A wire network of four cells at flux 2/5 per square

· 1 1 · ·
· · 1 2 ·
· 3 3 2 2
3 3 3 · ·
4 3 · · ·

Equal digits mark the unit squares of one cell, and thin wires follow the cells' outlines. With f = 2/5 flux quanta per square, bound the lowest eigenvalue λ of (−i d/ds − a)², where a is the vector potential along a wire and junctions are Kirchhoff. In a superconductor, λ sets the Little–Parks shift of Tc.

Bounds are rounded outwards (lower ones down, upper ones up). Percentages come from the printed bounds.

From the picture's lower left corner, the junctions are at A(3, 4), B(2, 3), C(3, 3), D(3, 2), E(0, 1), F(1, 0). A ring of length P whose flux is δ from an integer costs at least (2πδ/P)². Share out each wire's kinetic energy among rings:

cells enclosed | wires | P | flux | level | share | share×level ≥
1 | AB AC BC | 8 | 6/5 | π²/400 | 1/4 | 0.0061
2 | AC AD CD | 8 | 6/5 | π²/400 | 1/4 | 0.0061
3 | BC BE CD DF EF | 12 | 12/5 | π²/225 | 1/4 | 0.0109
4 | EF EF′ | 4 | 2/5 | π²/25 | 1/4 | 0.0986
1, 2 | AB AD BC CD | 14 | 12/5 | 4π²/1225 | 1/4 | 0.0080
1, 3 | AB AC BE CD DF EF | 18 | 18/5 | 4π²/2025 | 1/4 | 0.0048
2, 3 | AC AD BC BE DF EF | 18 | 18/5 | 4π²/2025 | 1/4 | 0.0048
1, 2, 3, 4 | AB AD BE DF EF′ | 22 | 26/5 | π²/3025 | 1/4 | 0.0008

No wire's shares may exceed 1 in all, and each wire collects share×level from every ring through it. The phase θ is for later.

wire | cells beside it | ℓ | θ = 2πf∫x dy | share used | cost per probability
AB | 1 | 6 | 0 | 1 | 0.0061 + 0.0080 + 0.0048 + 0.0008 = 0.0197
AC | 1, 2 | 1 | −12π/5 | 1 | 0.0061 + 0.0061 + 0.0048 + 0.0048 = 0.0218
AD | 2 | 6 | −36π/5 | 1 | 0.0061 + 0.0080 + 0.0048 + 0.0008 = 0.0197
BC | 1, 3 | 1 | 0 | 1 | 0.0061 + 0.0109 + 0.0080 + 0.0048 = 0.0298
BE | 3 | 4 | −4π/5 | 1 | 0.0109 + 0.0048 + 0.0048 + 0.0008 = 0.0213
CD | 2, 3 | 1 | −12π/5 | 1 | 0.0061 + 0.0109 + 0.0080 + 0.0048 = 0.0298
DF | 3 | 4 | −4π | 1 | 0.0109 + 0.0048 + 0.0048 + 0.0008 = 0.0213
EF | 3, 4 | 2 | −4π/5 | 1 | 0.0109 + 0.0986 + 0.0048 + 0.0048 = 0.1191
EF′ | 4 | 2 | 0 | 1/2 | 0.0986 + 0.0008 = 0.0994

The cheapest wire bounds the whole, so λ ≥ 0.0197, set by AB and AD. From above, London's trial state has constant modulus. If its phase winds (1, 1, 3, 0) times around the cells, its loop currents 2πj obey Kirchhoff's equations, with lengths as resistances and winding − flux as the source:

8j₁ − j₂ − j₃ = 1 − 6/5
−j₁ + 8j₂ − j₃ = 1 − 6/5
−j₁ − j₂ + 12j₃ − 2j₄ = 3 − 12/5
−2j₃ + 4j₄ = −2/5

Thus j = (−6, −6, 8, −21)/250, and Σj×(right side) = 39/625. Times 4π², over the total length 27, this gives λ ≤ 0.09124. The windings (1, 1, 2, 0) give the next-lowest value, 0.1342.

Solving on each wire gives an exact count. The levels below k² number Σ⌊kℓ/π⌋ plus the negative pivots of the Hermitian matrix with diagonal Σ cot kℓ and off-diagonals −Σexp(iθ)/sin kℓ.

Here every kℓ is below π, so only the pivots count.

k | pivots, A to F | count
0.2111 | 5.29, 5.66, 5.02, 0.597, 2.34, 0.039 | 0
0.2112 | 5.29, 5.66, 5.02, 0.592, 2.32, −0.037 | 1

The count gives 0.044563 ≤ λ ≤ 0.044606. The rings reach 44% of that upper bound, and London's exceeds it by 105%.

The three methods at this and other fields:

flux f | rings' bound, best shares | λ | London's bound | windings
1/20 | 0.0166 | 0.0283 to 0.0284 | 0.0288 | (0, 0, 0, 0)
1/10 | 0.0227 | 0.0459 to 0.0460 | 0.0508 | (0, 0, 1, 0)
1/5 | 0.0343 | 0.0753 to 0.0754 | 0.0862 | (1, 1, 1, 0)
3/10 | 0.00946 | 0.0208 to 0.0209 | 0.0380 | (1, 1, 2, 0)
2/5 | 0.0213 | 0.044563 to 0.044606 | 0.0913 | (1, 1, 3, 0)
1/2 | 0.0529 | 0.116 to 0.117 | 0.182 | (2, 1, 3, 0)